Raising a lower bound with many small moment matrices: 5 electrons in 5 orbitals of VO₂

VO₂, bent to 120°. It lies in the yz plane. Bond lengths in Å: V–O2, V–O3 1.61. We keep 5 electrons in 5 localized ROHF/def2-SVP orbitals of the doublet, and freeze the other 34. Filled in the mean field: 1 = πx(V–O2), 2 = πx(V–O3). Half filled: 3 = dxz(V). Empty: 4 = s(V), 5 = σ*(O2–V–O3).

Let a_p and b_p remove an up and a down electron from orbital p, and E_pq = a_p†a_q + b_p†b_q. Then H = Σ h_pq E_pq + ½ Σ (pq|rs) (E_pq E_rs − δ_qr E_ps) is defined by these rounded integrals, with h_pq = h_qp and (pq|rs) = (qp|rs) = (rs|pq). Any others are set to zero. That can drop small repulsion integrals, apart from their mean field, which we add to h. With that and the rounding, this H is only a model of the active space. Energies are in millihartree.
h11 = −1881, h22 = −1881, h33 = −1941, h44 = −1366, h55 = −1836, h12 = 44, h13 = 77, h15 = −78, h23 = 77, h25 = 78
(11|11) = 614, (11|22) = 224, (11|33) = 356, (11|44) = 265, (11|55) = 397, (22|22) = 614, (22|33) = 356, (22|44) = 265, (22|55) = 397, (33|33) = 723, (33|44) = 354, (33|55) = 582, (44|44) = 268, (44|55) = 329, (55|55) = 571
(12|12) = 3, (13|13) = 19, (14|14) = 8, (15|15) = 85, (23|23) = 19, (24|24) = 8, (25|25) = 85, (34|34) = 11, (35|35) = 25, (45|45) = 7
(11|13) = 31, (11|15) = −103, (11|23) = −20, (11|25) = −47, (11|35) = −30, (22|13) = −20, (22|15) = 47, (22|23) = 31, (22|25) = 103, (22|35) = 30, (33|12) = −25, (33|13) = −64, (33|15) = 100, (33|23) = −64, (33|25) = −100, (44|12) = −8, (44|13) = −17, (44|15) = 31, (44|23) = −17, (44|25) = −31, (55|12) = −21, (55|13) = −35, (55|15) = 66, (55|23) = −35, (55|25) = −66
(12|13) = 4, (12|15) = −11, (12|23) = 4, (12|25) = 11, (13|15) = −34, (13|23) = 6, (13|25) = 10, (13|35) = 4, (14|24) = 2, (14|45) = 3, (15|23) = −10, (15|25) = −19, (15|35) = 9, (23|25) = 34, (23|35) = −4, (24|45) = −3, (25|35) = 9

E₀ is the lowest energy of this finite-basis H for 5 electrons with total spin 1/2. ⟨H⟩ is linear in the moments γ_pq = ⟨E_pq⟩ and Γ(pq|rs) = ⟨E_pq E_rs⟩ − δ_qr γ_ps, the spin-free one- and two-electron reduced density matrices (RDMs). As H is real, we can take the state to be real, with γ_pq = γ_qp and Γ(pq|rs) = Γ(rs|pq) = Γ(qp|sr). Minimizing ⟨H⟩ over all values of the moments that meet a chosen set of necessary conditions is a semidefinite program, and gives a lower bound (the variational 2-RDM method, or bootstrap).

Our operators are the excitations E_pq, the triplet excitations M_pq = √6 b_p†a_q, the singlet pairs S_pq = b_q a_p + b_p a_q, the triplet pairs T_pq = √6 a_q a_p, the hole pairs S† and T†, and c_p = √2 a_p and c†. The square roots only clear fractions. Averaging a state over all directions of its spin leaves γ and Γ unchanged, so we always do so, for trial states too. Then γ and Γ determine the averages of our operators' products, through ⟨a_p†a_q⟩ = γ_pq/2, ⟨a_p†b_r†b_s a_q⟩ = [2Γ(pq|rs) + Γ(ps|rq)]/6 and ⟨a_p†a_r†a_s a_q⟩ = [Γ(pq|rs) − Γ(ps|rq)]/6, and the same with a and b exchanged.

The N-representability conditions that we impose are:
- Sum rules, two for the number of electrons and one for the total spin: Σ γ_pp = 5, Σ_r Γ(pq|rr) = 4γ_pq and Σ Γ(pq|qp) = −4.
- The square O†O has ⟨O†O⟩ ≥ 0 for every real combination O of the operators in a chosen basis, so that their moment matrix ⟨A†B⟩ is positive semidefinite. It has a block for each type of operator, and the constant 1 counts as type E. Complete blocks give the P (S, T), Q (S†, T†) and G (E, M) conditions.

For a cubic operator O, the three-body terms cancel in the anticommutator {O†, O} = O†O + OO†, which we take as its square. So ⟨{O†, O}⟩ ≥ 0 is one more condition on the same moments (Erdahl). Cubic operators in the basis get blocks of their own, with entries ⟨{A†, B}⟩. The blocks Ec and Ma hold the products E_pq c_r (spin 1/2) and M_pq a_r (spin 3/2), and if complete they give the T2 condition. Sc and Ta hold S_pq c_r (spin 1/2) and T_pq a_r (spin 3/2), and give T1. Not all are independent, as S_pq c_r + S_qr c_p + S_rp c_q = 0.

This H is small enough to diagonalize, so we do that first. To make a trial state, we take the main kets of the exact lowest state, and optimize and round their amplitudes. This trial state, which we don't normalize, gives an upper bound. In its kets, pq creates the singlet pair a_p†b_q† + a_q†b_p†, pp creates a_p†b_p†, and a lone p creates a_p†.
ψ = 500|11 22 3⟩ − 46|11 55 3⟩ − 46|22 55 3⟩ − 24|11 25 3⟩ + 24|15 22 3⟩ + 21|11 33 5⟩ − 21|22 33 5⟩ − 15|12 55 3⟩ − 12|11 35 2⟩ + 12|22 35 1⟩ + 9|11 33 2⟩ + 9|22 33 1⟩ + 6|11 55 2⟩ − 6|15 33 2⟩ + 6|22 55 1⟩ + 6|25 33 1⟩ − 4|11 44 3⟩ − 4|22 44 3⟩ + 4|33 55 1⟩ + 4|33 55 2⟩
Its energy is U ≈ −5982.156, and its correlation energy, counted from its first ket, is 21. The orbitals hold 1.97, 1.97, 1.00, 0.00 and 0.05 electrons, each rounded separately. By the gap we mean U minus the lower bound, and by a gain or loss a rise or fall of the lower bound. We also use E₀ to judge our progress and decide when to stop.

We start with every linear and quadratic operator in the basis. The bound is then −5988.50.

Small matrices are cheaper than large ones, so instead of enlarging that basis we now choose small sets of operators of one type, and require each set's own moment matrix to be positive semidefinite. Sets may overlap. A step can start a new set, extend one, or merge two, and its cost is the number of new entries below the diagonal. At each step we look for moves that would rule out the current minimizer, and shortlist them by cheap estimates that use ψ. We try each candidate by solving again, and keep the one that gains most for its cost. Those that we show or work through are picked afterwards: the best of each sort of move, and a random sample of the others. Choices are made before rounding, and ties or very near ties are broken arbitrarily. Gains, losses and computed bounds follow from the rounded gaps, so a very small gain or loss shows as zero. Moments, matrix entries, weights and other diagnostics are each rounded from unrounded values, so they can disagree in the last digits, or show as zero when small. Numbers are computed in floating point unless they are called proved. Proved bounds are rounded outwards, and the windows between them come from the printed numbers, as do percentages. By the minimizer we mean the optimal moments, taken near their analytic centre if they aren't unique.

The dual solution is a certificate: it writes ⟨H⟩ as the bound plus nonnegative terms, such as weighted squares. A term's slack is its value in ψ, so the slacks add up to the gap and show where the bound, or ψ, falls short. In a tight certificate, an operator's square can therefore have a large weight only if the operator nearly annihilates ψ. A certificate's split into squares isn't unique, so squares that we quote in different places can come from different splits.

Step 1. The gap is 6.34. We try 18 candidates, and show 4.
Slack in each block or other part of the certificate, leaving out any that rounds to zero: E 3.2, M 0.8, S 1.3, S† 0.9, T† 0.1.
The off-diagonal moments that lower the minimizer's energy most, relative to ψ, are γ13 = −0.034 (−0.013 in ψ; coefficient 154 in ⟨H⟩, counting every term with this moment), γ23 = −0.034 (−0.013 in ψ; coefficient 154 in ⟨H⟩), Γ(15|15) = −0.212 (−0.178 in ψ; coefficient 85 in ⟨H⟩) and Γ(25|25) = −0.212 (−0.178 in ψ; coefficient 85 in ⟨H⟩).
candidate | a violated O | ⟨{O†, O}⟩ | in ψ | cost | gain
start {S11c3, S22c3, S33c5} | S33c5 + 0.1 S11c3 − 0.1 S22c3 | −0.081 | 0.031 | 3 | 0.65
start {S13c5, S33c5} | S33c5 − 0.3 S13c5 | −0.058 | 0.014 | 1 | 0.65
start {S15c3, S33c5} | S33c5 + 0.3 S15c3 | −0.056 | 0.016 | 1 | 0.57
start {S23c5, S33c5} | S33c5 − 0.3 S23c5 | −0.058 | 0.014 | 1 | 0.65
We start {S13c5, S33c5}.

Step 2. The gap is 5.69. We try 19 candidates, and show 6.
The minimizer has γ44 = 0.04 (0.00 in ψ) and Γ(34|43) = −0.025 (0.000 in ψ; coefficient 11 in ⟨H⟩). For A = S34c1 and B = S24c5,
⟨{A†, A}⟩ = 4 − 2γ11 − 2γ33 − 2γ44 + Γ(11|33) + Γ(11|44) + 2Γ(33|44) + 2Γ(34|43) = 0.000
⟨{A†, B}⟩ = Γ(15|32) = −0.017, ⟨{B†, B}⟩ = 4 − 2γ22 − 2γ44 − 2γ55 + 2Γ(22|44) + Γ(22|55) + 2Γ(24|42) + Γ(44|55) = 0.015
So O = A + 0.6B has ⟨{O†, O}⟩ = −0.015, against 0.017 in ψ.
candidate | a violated O | ⟨{O†, O}⟩ | in ψ | cost | gain
add S25c3 to {S13c5, S33c5} | S33c5 + 0.9 S25c3 | −0.041 | 0.032 | 2 | 0.55
start {M12a5, M21a5, M51a2} | M21a5 − 0.9 M12a5 − 0.2 M51a2 | −0.073 | 0.015 | 3 | 0.65
start {M21a5, M22a3, M51a2} | M21a5 + 0.8 M22a3 − 0.1 M51a2 | −0.032 | 0.015 | 3 | 0.27
start {M22a3, M52a5} | M22a3 + 0.4 M52a5 | −0.016 | 0.014 | 1 | 0.08
start {S23c5, S33c5} | S33c5 − 0.8 S23c5 | −0.047 | 0.023 | 1 | 0.29
start {S24c5, S34c1} | S34c1 + 0.6 S24c5 | −0.015 | 0.017 | 1 | 0.10
We start {S23c5, S33c5}.

Step 3. The gap is 5.40. We try 22 candidates, and show 6.
candidate | a violated O | ⟨{O†, O}⟩ | in ψ | cost | gain
merge {S13c5, S33c5} and {S23c5, S33c5} | S33c5 − 0.5 S13c5 − 0.5 S23c5 | −0.013 | 0.015 | 1 | 0.16
add S25c3 to {S13c5, S33c5} | S33c5 + 0.7 S25c3 − 0.6 S13c5 | −0.029 | 0.019 | 2 | 0.27
add S15c3 to {S23c5, S33c5} | S33c5 + 0.7 S15c3 − 0.6 S23c5 | −0.029 | 0.019 | 2 | 0.27
start {M12a5, M21a5, M51a2} | M12a5 − M21a5 + 0.2 M51a2 | −0.079 | 0.014 | 3 | 0.68
start {S24c5, S34c1} | S34c1 + 0.6 S24c5 | −0.011 | 0.017 | 1 | 0.06
start {T12a5, T13a5, T23a5} | T13a5 − T23a5 + 0.8 T12a5 | −0.054 | 0.030 | 3 | 0.12
We start {M12a5, M21a5, M51a2}.

Step 4. The gap is 4.72. We try 18 candidates, and show 6.
Slack by part: E 1.29, M 1.10, S 0.72, S† 0.87, T† 0.12, Ma 0.25, Sc 0.37.
The minimizer has γ13 = −0.035 (−0.013 in ψ; coefficient 154 in ⟨H⟩) and Γ(33|55) = 0.030 (0.052 in ψ). For A = S33c5, B = S13c5 and C = S25c3,
⟨{A†, A}⟩ = 8 − 8γ33 − 4γ55 + 4Γ(33|33) + 4Γ(33|55) = 0.027
⟨{A†, B}⟩ = −4γ13 + 4Γ(13|33) + 2Γ(13|55) = 0.036, ⟨{B†, B}⟩ = 4 − 2γ11 − 2γ33 − 2γ55 + 2Γ(11|33) + Γ(11|55) + 2Γ(13|31) + Γ(33|55) = 0.047
⟨{A†, C}⟩ = 2γ23 − 2Γ(23|33) − 2Γ(23|55) − 2Γ(25|53) = −0.030, ⟨{B†, C}⟩ = γ12 − Γ(12|33) − Γ(12|55) − Γ(13|32) − Γ(15|52) = 0.011, ⟨{C†, C}⟩ = 4 − 2γ22 − 2γ33 − 2γ55 + Γ(22|33) + 2Γ(22|55) + 2Γ(25|52) + Γ(33|55) = 0.031
So O = A − 0.7B + 0.7C has ⟨{O†, O}⟩ = −0.038, against 0.021 in ψ.
candidate | a violated O | ⟨{O†, O}⟩ | in ψ | cost | gain
merge {S13c5, S33c5} and {S23c5, S33c5} | S33c5 − 0.6 S13c5 − 0.6 S23c5 | −0.024 | 0.020 | 1 | 0.21
add S23c1 to {S13c5, S33c5} | S33c5 − 0.7 S13c5 − 0.1 S23c1 | −0.011 | 0.024 | 2 | 0.10
add S25c3 to {S13c5, S33c5} | S33c5 − 0.7 S13c5 + 0.7 S25c3 | −0.038 | 0.021 | 2 | 0.30
add S11c3 to {S23c5, S33c5} | S33c5 − 0.6 S23c5 + 0.07 S11c3 | −0.017 | 0.013 | 2 | 0.16
add S13c5 to {S23c5, S33c5} | S33c5 − 0.6 S13c5 − 0.6 S23c5 | −0.024 | 0.020 | 2 | 0.21
start {S11c5, S12c5} | S12c5 − 0.4 S11c5 | −0.017 | 0.0073 | 1 | 0.11
We merge {S13c5, S33c5} and {S23c5, S33c5}.

Step 5. The gap is 4.51. We try 19 candidates, and show 4.
candidate | a violated O | ⟨{O†, O}⟩ | in ψ | cost | gain
add M53a5 to {M12a5, M21a5, M51a2} | M12a5 − M21a5 − 0.7 M53a5 + 0.2 M51a2 | −0.026 | 0.022 | 3 | 0.27
add S12c5 to {S13c5, S23c5, S33c5} | S12c5 + 0.7 S33c5 − 0.5 S13c5 | −0.025 | 0.021 | 3 | 0.02
start {S11c5, S12c5} | S12c5 − 0.4 S11c5 | −0.015 | 0.0073 | 1 | 0.08
start {S11c5, S15c2, S22c5, S25c3} | S15c2 + 0.7 S11c5 − 0.5 S22c5 + 0.4 S25c3 | −0.038 | 0.013 | 6 | 0.16
We add M53a5 to {M12a5, M21a5, M51a2}.

Step 6. The gap is 4.24. We try 19 candidates, and show 5.
Terms with most slack, taking at most one from each block: the square of E15 − E25 + 0.93 E33 − 1.24 + … with weight 64 has 0.7; the square of M13 + M23 − 0.47 M11 − 0.47 M22 + … with weight 12 has 0.7; the square of S35 − 0.18 S15 − 0.18 S25 + 0.03 S13 + … with weight 22 has 0.5.
candidate | a violated O | ⟨{O†, O}⟩ | in ψ | cost | gain
add S15c3 to {S13c5, S23c5, S33c5} | S33c5 + 0.5 S15c3 − 0.5 S23c5 | −0.010 | 0.014 | 3 | 0.09
start {E15c4, E51c4, E52c4} | E51c4 + 0.7 E52c4 + 0.1 E15c4 | −0.030 | 0.011 | 3 | 0.20
start {M23a4, M24a5, M52a4} | M52a4 − 0.1 M23a4 + 0.1 M24a5 | −0.018 | 0.020 | 3 | 0.09
start {M24a5, M52a4} | M52a4 + 0.1 M24a5 | −0.011 | 0.015 | 1 | 0.02
start {S11c4, S22c4, S35c4} | S11c4 − S22c4 − 0.3 S35c4 | −0.063 | 0.035 | 3 | 0.13
We start {E15c4, E51c4, E52c4}.

Step 7. The gap is 4.04. We try 19 candidates, and show 7.
Off the diagonal, the energy is lowered most by γ13 = −0.033 (−0.013 in ψ; coefficient 154 in ⟨H⟩), γ23 = −0.033 (−0.013 in ψ; coefficient 154 in ⟨H⟩) and Γ(11|15) = 0.076 (0.067 in ψ; coefficient −206 in ⟨H⟩).
candidate | a violated O | ⟨{O†, O}⟩ | in ψ | cost | gain
add E25c4 to {E15c4, E51c4, E52c4} | E52c4 + 0.9 E51c4 + 0.1 E25c4 + 0.06 E15c4 | −0.015 | 0.0074 | 3 | 0.19
start {M33a5, M51a5, M52a5} | M51a5 − 0.9 M52a5 − 0.1 M33a5 | −0.021 | 0.022 | 3 | 0.09
start {S11c5, S12c5} | S12c5 − 0.3 S11c5 | −0.011 | 0.0062 | 1 | 0.06
start {S12c5, S25c1, S35c1} | S35c1 + 0.9 S12c5 − 0.9 S25c1 | −0.037 | 0.046 | 3 | 0.07
start {S12c5, S35c2} | S12c5 + 0.6 S35c2 | −0.0086 | 0.019 | 1 | 0.03
start {S15c3, S23c5, S33c5} | S33c5 + 0.6 S15c3 − 0.6 S23c5 | −0.010 | 0.017 | 3 | 0.06
start {S25c1, S55c1} | S25c1 − 0.4 S55c1 | −0.0065 | 0.0071 | 1 | 0.03
We add E25c4 to {E15c4, E51c4, E52c4}.

Step 8. The gap is 3.85. We try 18 candidates, and show 8.
The minimizer has γ23 = −0.034 (−0.013 in ψ; coefficient 154 in ⟨H⟩) and Γ(11|33) = 1.952 (1.978 in ψ). For A = S35c1, B = S25c1 and C = S33c1,
⟨{A†, A}⟩ = 4 − 2γ11 − 2γ33 − 2γ55 + Γ(11|33) + Γ(11|55) + 2Γ(33|55) + 2Γ(35|53) = 0.012
⟨{A†, B}⟩ = −2γ23 + Γ(11|23) + 2Γ(23|55) + 2Γ(25|53) = 0.019, ⟨{B†, B}⟩ = 4 − 2γ11 − 2γ22 − 2γ55 + Γ(11|22) + Γ(11|55) + 2Γ(22|55) + 2Γ(25|52) = 0.012
⟨{A†, C}⟩ = −4γ35 + 2Γ(11|35) + 4Γ(33|35) = 0.031, ⟨{B†, C}⟩ = 4Γ(23|53) = 0.004, ⟨{C†, C}⟩ = 8 − 4γ11 − 8γ33 + 4Γ(11|33) + 4Γ(33|33) = 0.06
So O = A − 0.7B − 0.4C has ⟨{O†, O}⟩ = −0.022, against 0.014 in ψ.
candidate | a violated O | ⟨{O†, O}⟩ | in ψ | cost | gain
add S15c3 to {S13c5, S23c5, S33c5} | S33c5 + 0.7 S15c3 − 0.7 S23c5 | −0.012 | 0.021 | 3 | 0.07
start {S11c5, S12c5} | S12c5 − 0.3 S11c5 | −0.0089 | 0.0062 | 1 | 0.06
start {S11c5, S15c3, S22c5, S25c1} | S25c1 + 0.6 S22c5 − 0.4 S11c5 + 0.4 S15c3 | −0.024 | 0.010 | 6 | 0.11
start {S12c5, S22c5} | S12c5 − 0.3 S22c5 | −0.0089 | 0.0062 | 1 | 0.06
start {S12c5, S35c1} | S12c5 + 0.7 S35c1 | −0.0088 | 0.021 | 1 | 0.04
start {S25c1, S33c1, S35c1} | S35c1 − 0.7 S25c1 − 0.4 S33c1 | −0.022 | 0.014 | 3 | 0.08
start {S25c1, S33c1, S35c1, S35c2} | S35c1 − 0.8 S25c1 − 0.4 S35c2 − 0.3 S33c1 | −0.030 | 0.012 | 6 | 0.17
start {S25c1, S35c1} | S25c1 − S35c1 | −0.014 | 0.031 | 1 | 0.04
We start {S11c5, S12c5}.

Step 9. The gap is 3.79. We try 22 candidates, and show 6.
candidate | a violated O | ⟨{O†, O}⟩ | in ψ | cost | gain
add S13c2 to {S13c5, S23c5, S33c5} | S33c5 − 0.6 S23c5 − 0.4 S13c5 + 0.06 S13c2 | −0.0065 | 0.017 | 3 | 0.06
add S35c1 to {S11c5, S12c5} | S12c5 + 0.7 S35c1 − 0.2 S11c5 | −0.0087 | 0.015 | 2 | 0.05
add S35c2 to {S11c5, S12c5} | S12c5 + 0.6 S35c2 − 0.2 S11c5 | −0.0067 | 0.014 | 2 | 0.04
start {S13c5, S15c2, S35c2} | S35c2 − 0.6 S15c2 + 0.4 S13c5 | −0.015 | 0.022 | 3 | 0.06
start {S15c2, S35c1, S35c2} | S35c2 − 0.8 S15c2 − 0.7 S35c1 | −0.021 | 0.019 | 3 | 0.10
start {S23c1, S33c1, S35c1} | S35c1 − 0.6 S33c1 − 0.1 S23c1 | −0.015 | 0.022 | 3 | 0.06
We start {S15c2, S35c1, S35c2}.

Step 10. The gap is 3.69. We try 21 candidates, and show 5.
The minimizer has γ13 = −0.035 (−0.013 in ψ; coefficient 154 in ⟨H⟩) and Γ(33|55) = 0.038 (0.052 in ψ). For A = S33c5, B = S13c5, C = S35c2 and D = S23c5,
⟨{A†, A}⟩ = 8 − 8γ33 − 4γ55 + 4Γ(33|33) + 4Γ(33|55) = 0.045
⟨{A†, B}⟩ = −4γ13 + 4Γ(13|33) + 2Γ(13|55) = 0.0395, ⟨{B†, B}⟩ = 4 − 2γ11 − 2γ33 − 2γ55 + 2Γ(11|33) + Γ(11|55) + 2Γ(13|31) + Γ(33|55) = 0.046
⟨{A†, C}⟩ = 2γ23 − 2Γ(23|33) + 2Γ(25|53) = −0.0063, ⟨{B†, C}⟩ = γ12 − Γ(12|33) − Γ(13|32) + Γ(15|52) = −0.0216, ⟨{C†, C}⟩ = 4 − 2γ22 − 2γ33 − 2γ55 + Γ(22|33) + Γ(22|55) + 2Γ(33|55) + 2Γ(35|53) = 0.016
⟨{A†, D}⟩ = −4γ23 + 4Γ(23|33) + 2Γ(23|55) = 0.038, ⟨{B†, D}⟩ = −2γ12 + 2Γ(12|33) + Γ(12|55) + 2Γ(13|32) = 0.023, ⟨{C†, D}⟩ = −2 + γ22 + γ33 + γ55 − Γ(22|33) − Γ(23|32) + Γ(25|52) − Γ(33|55) − Γ(35|53) = −0.011, ⟨{D†, D}⟩ = 4 − 2γ22 − 2γ33 − 2γ55 + 2Γ(22|33) + Γ(22|55) + 2Γ(23|32) + Γ(33|55) = 0.044
So O = A − 0.9B − 0.9C − 0.5D has ⟨{O†, O}⟩ = −0.016, against 0.027 in ψ.
candidate | a violated O | ⟨{O†, O}⟩ | in ψ | cost | gain
add S22c3 to {S13c5, S23c5, S33c5} | S33c5 − 0.8 S13c5 − 0.06 S22c3 | −0.0052 | 0.017 | 3 | 0.05
add S35c2 to {S13c5, S23c5, S33c5} | S33c5 − 0.9 S13c5 − 0.9 S35c2 − 0.5 S23c5 | −0.016 | 0.027 | 3 | 0.06
add S35c1 to {S11c5, S12c5} | S12c5 + 0.6 S35c1 − 0.3 S11c5 | −0.010 | 0.012 | 2 | 0.04
start {M11a2, M11a3, M12a5} | M11a3 + 0.7 M11a2 − 0.4 M12a5 | −0.021 | 0.011 | 3 | 0.05
start {S12c5, S25c1, S33c1, S35c1} | S35c1 − 0.5 S33c1 + 0.4 S12c5 − 0.4 S25c1 | −0.020 | 0.012 | 6 | 0.04
We add S35c1 to {S11c5, S12c5}.

Step 11. The gap is 3.65. We try 24 candidates, and show 4.
The minimizer has Γ(12|23) = 0.041 (0.015 in ψ; coefficient 8 in ⟨H⟩) and γ22 = 1.963 (1.973 in ψ). For A = M22a3, B = M21a2 and C = M21a5,
⟨{A†, A}⟩ = 3γ22 − 3Γ(22|22) − Γ(22|33) − 2Γ(23|32) = 0.003
⟨{A†, B}⟩ = 2Γ(12|23) + Γ(13|22) = 0.008, ⟨{B†, B}⟩ = 3γ22 − Γ(11|22) − 2Γ(12|21) − 3Γ(22|22) = 0.017
⟨{A†, C}⟩ = Γ(12|53) − Γ(13|52) = −0.018, ⟨{B†, C}⟩ = Γ(11|25) − Γ(12|51) − 3Γ(22|25) = 0.030, ⟨{C†, C}⟩ = 3γ22 − 2Γ(11|22) + Γ(11|55) − Γ(12|21) − Γ(15|51) − 2Γ(22|55) − Γ(25|52) = 0.08
So O = A − 0.7B + 0.5C has ⟨{O†, O}⟩ = −0.019, against 0.013 in ψ.
candidate | a violated O | ⟨{O†, O}⟩ | in ψ | cost | gain
add M22a5 to {M12a5, M21a5, M51a2, M53a5} | M22a5 − 0.8 M21a5 + 0.4 M12a5 + 0.1 M51a2 | −0.0043 | 0.012 | 4 | 0.06
add S11c3 to {S13c5, S23c5, S33c5} | S33c5 − 0.9 S23c5 + 0.06 S11c3 | −0.0056 | 0.020 | 3 | 0.05
add S13c2 to {S13c5, S23c5, S33c5} | S33c5 − 0.7 S23c5 − 0.4 S13c5 + 0.06 S13c2 | −0.0064 | 0.020 | 3 | 0.05
start {M21a2, M21a5, M22a3} | M22a3 − 0.7 M21a2 + 0.5 M21a5 | −0.019 | 0.013 | 3 | 0.04
We add S13c2 to {S13c5, S23c5, S33c5}.

Step 12. The gap is 3.60. We try 23 candidates, and show 8.
candidate | a violated O | ⟨{O†, O}⟩ | in ψ | cost | gain
add M11a5 to {M12a5, M21a5, M51a2, M53a5} | M11a5 − 0.7 M12a5 + 0.4 M21a5 − 0.08 M51a2 | −0.0059 | 0.0088 | 4 | 0.07
add M32a3 to {M12a5, M21a5, M51a2, M53a5} | M12a5 − 0.9 M21a5 − 0.5 M53a5 + 0.18 M51a2 − 0.03 M32a3 | −0.0026 | 0.012 | 4 | 0.04
add S33c2 to {S15c2, S35c1, S35c2} | S35c2 + 0.5 S33c2 − 0.4 S15c2 | −0.0060 | 0.010 | 3 | 0.04
add S11c5 to {S13c2, S13c5, S23c5, S33c5} | S23c5 − S33c5 − 0.4 S11c5 − 0.06 S13c2 | −0.0072 | 0.030 | 4 | 0.05
add S15c3 to {S13c2, S13c5, S23c5, S33c5} | S33c5 − 0.8 S23c5 + 0.7 S15c3 | −0.0050 | 0.024 | 4 | 0.03
add S33c2 to {S13c2, S13c5, S23c5, S33c5} | S33c5 − 0.7 S13c5 − 0.7 S23c5 + 0.4 S33c2 + 0.07 S13c2 | −0.0068 | 0.024 | 4 | 0.04
add S44c5 to {S13c2, S13c5, S23c5, S33c5} | S33c5 − 0.6 S13c5 − 0.6 S23c5 + 0.05 S13c2 + 0.02 S44c5 | −0.0043 | 0.024 | 4 | 0.04
start {M21a2, M21a5, M22a3} | M22a3 − 0.8 M21a2 + 0.5 M21a5 | −0.022 | 0.013 | 3 | 0.05
We add M11a5 to {M12a5, M21a5, M51a2, M53a5}.

Step 13. The gap is 3.53. We try 20 candidates, and show 6.
candidate | a violated O | ⟨{O†, O}⟩ | in ψ | cost | gain
add M32a3 to {M11a5, M12a5, M21a5, M51a2, M53a5} | M12a5 − 0.9 M21a5 − 0.4 M53a5 + 0.18 M51a2 − 0.03 M32a3 | −0.0019 | 0.010 | 5 | 0.05
add S55c2 to {S13c2, S13c5, S23c5, S33c5} | S33c5 − 0.6 S13c5 − 0.5 S23c5 + 0.4 S55c2 + 0.06 S13c2 | −0.011 | 0.028 | 4 | 0.07
start {S12c5, S22c5, S25c1, S55c1} | S25c1 − 0.7 S12c5 − 0.5 S55c1 + 0.4 S22c5 | −0.018 | 0.0072 | 6 | 0.04
start {S22c5, S25c1, S55c1} | S25c1 − 0.4 S55c1 + 0.2 S22c5 | −0.0056 | 0.0042 | 3 | 0.02
start {T12a5, T13a5, T23a5} | T12a5 + 0.3 T13a5 − 0.3 T23a5 | −0.010 | 0.0066 | 3 | 0.03
start {T12a5, T23a5} | T12a5 − 0.2 T23a5 | −0.0066 | 0.0058 | 1 | 0.02
We add S55c2 to {S13c2, S13c5, S23c5, S33c5}.

Step 14. The gap is 3.46. We try 20 candidates, and show 6.
Slack by part: E 0.90, M 0.77, S 0.48, S† 0.54, T† 0.06, Ec 0.04, Ma 0.23, Sc 0.44.
candidate | a violated O | ⟨{O†, O}⟩ | in ψ | cost | gain
add S55c1 to {S13c2, S13c5, S23c5, S33c5, S55c2} | S23c5 − 0.9 S33c5 + 0.7 S55c1 − 0.6 S55c2 − 0.1 S13c2 | −0.016 | 0.047 | 5 | 0.10
start {M11a2, M11a3, M12a5} | M11a3 + 0.9 M11a2 − 0.6 M12a5 | −0.013 | 0.015 | 3 | 0.02
start {M21a2, M21a5, M22a3} | M22a3 − 0.9 M21a2 + 0.5 M21a5 | −0.018 | 0.013 | 3 | 0.03
start {S12c5, S55c1, S55c2} | S12c5 + 0.5 S55c1 − 0.5 S55c2 | −0.0079 | 0.013 | 3 | 0.04
start {S34c1, S45c1} | S45c1 − 0.7 S34c1 | −0.0056 | 0.0085 | 1 | 0.00
start {T12a5, T23a5} | T12a5 − 0.2 T23a5 | −0.0051 | 0.0058 | 1 | 0.01
We add S55c1 to {S13c2, S13c5, S23c5, S33c5, S55c2}.

Steps 15 to 18, showing only what we keep:
step | gap | choice | cost | gain
15 | 3.36 | add S33c2 to {S15c2, S35c1, S35c2} | 3 | 0.05
16 | 3.31 | add E35c4 to {E15c4, E25c4, E51c4, E52c4} | 4 | 0.09
17 | 3.22 | add S33c1 to {S11c5, S12c5, S35c1} | 3 | 0.07
18 | 3.15 | add M11a2 to {M11a5, M12a5, M21a5, M51a2, M53a5} | 5 | 0.06

We stop here to keep the program small. We end with 5 sets and 52 entries, for which the bound is −5985.25 and the gap is 3.09:
set | loss if removed
E15c4, E25c4, E35c4, E51c4, E52c4 | 0.49
M11a2, M11a5, M12a5, M21a5, M51a2, M53a5 | 1.01
S13c2, S13c5, S23c5, S33c5, S55c1, S55c2 | 0.82
S15c2, S33c2, S35c1, S35c2 | 0.19
S11c5, S12c5, S33c1, S35c1 | 0.17
Merging all the sets of each type would take 103 entries and leave a gap of 2.896.

Completing every cubic block would leave a gap of 0.228.

The sum-of-squares certificate for the conditions that we chose, rounded to rational numbers and verified in exact arithmetic, proves E₀ ≥ −5985.26. These are some of its main squares:
weight | operator | slack
105 | S22† + 0.55 S25† − 0.24 S11† + 0.12 S35† + … | 0.17
78 | E15 − 0.88 E25 + 0.78 E33 − 0.6 + … | 0.51
22 | M12a5 − 0.85 M21a5 − 0.39 M11a5 − 0.31 M53a5 + … | 0.23
16 | E51c4 + 0.97 E52c4 + 0.07 E15c4 + 0.07 E25c4 + … | 0.05
13 | S12c5 + 0.48 S35c1 − 0.29 S11c5 − 0.25 S33c1 | 0.08
11 | S33c5 − 0.65 S23c5 − 0.61 S13c5 − 0.35 S55c1 + … | 0.26
To see why E51c4 and E15c4 go together, note that (E51c4)†|22 55 3⟩ = (E15c4)†|11 22 3⟩. These kets have amplitudes −46 and 500 in ψ, so they cancel in the adjoint of E51c4 + 0.092 E15c4. Its square averages to 0.021 in ψ, against 0.053 for E51c4 alone.
Since S12c5 takes an electron from the nearly empty σ*(O2–V–O3), and its adjoint puts an electron into the nearly full πx(V–O2), both nearly annihilate ψ, and its square averages to only 0.014 there.
Since S23c5 takes an electron from the nearly empty σ*(O2–V–O3), and its adjoint puts an electron into the nearly full πx(V–O3), both nearly annihilate ψ, and its square averages to only 0.036 there.

With the trial state, we have proved −5985.26 ≤ E₀ ≤ −5982.15, a window of 3.11, or 15% of ψ's correlation energy. Our earlier diagonalization gave E₀ ≈ −5982.19, so the lower bound is off by 3.07 and the upper by 0.04.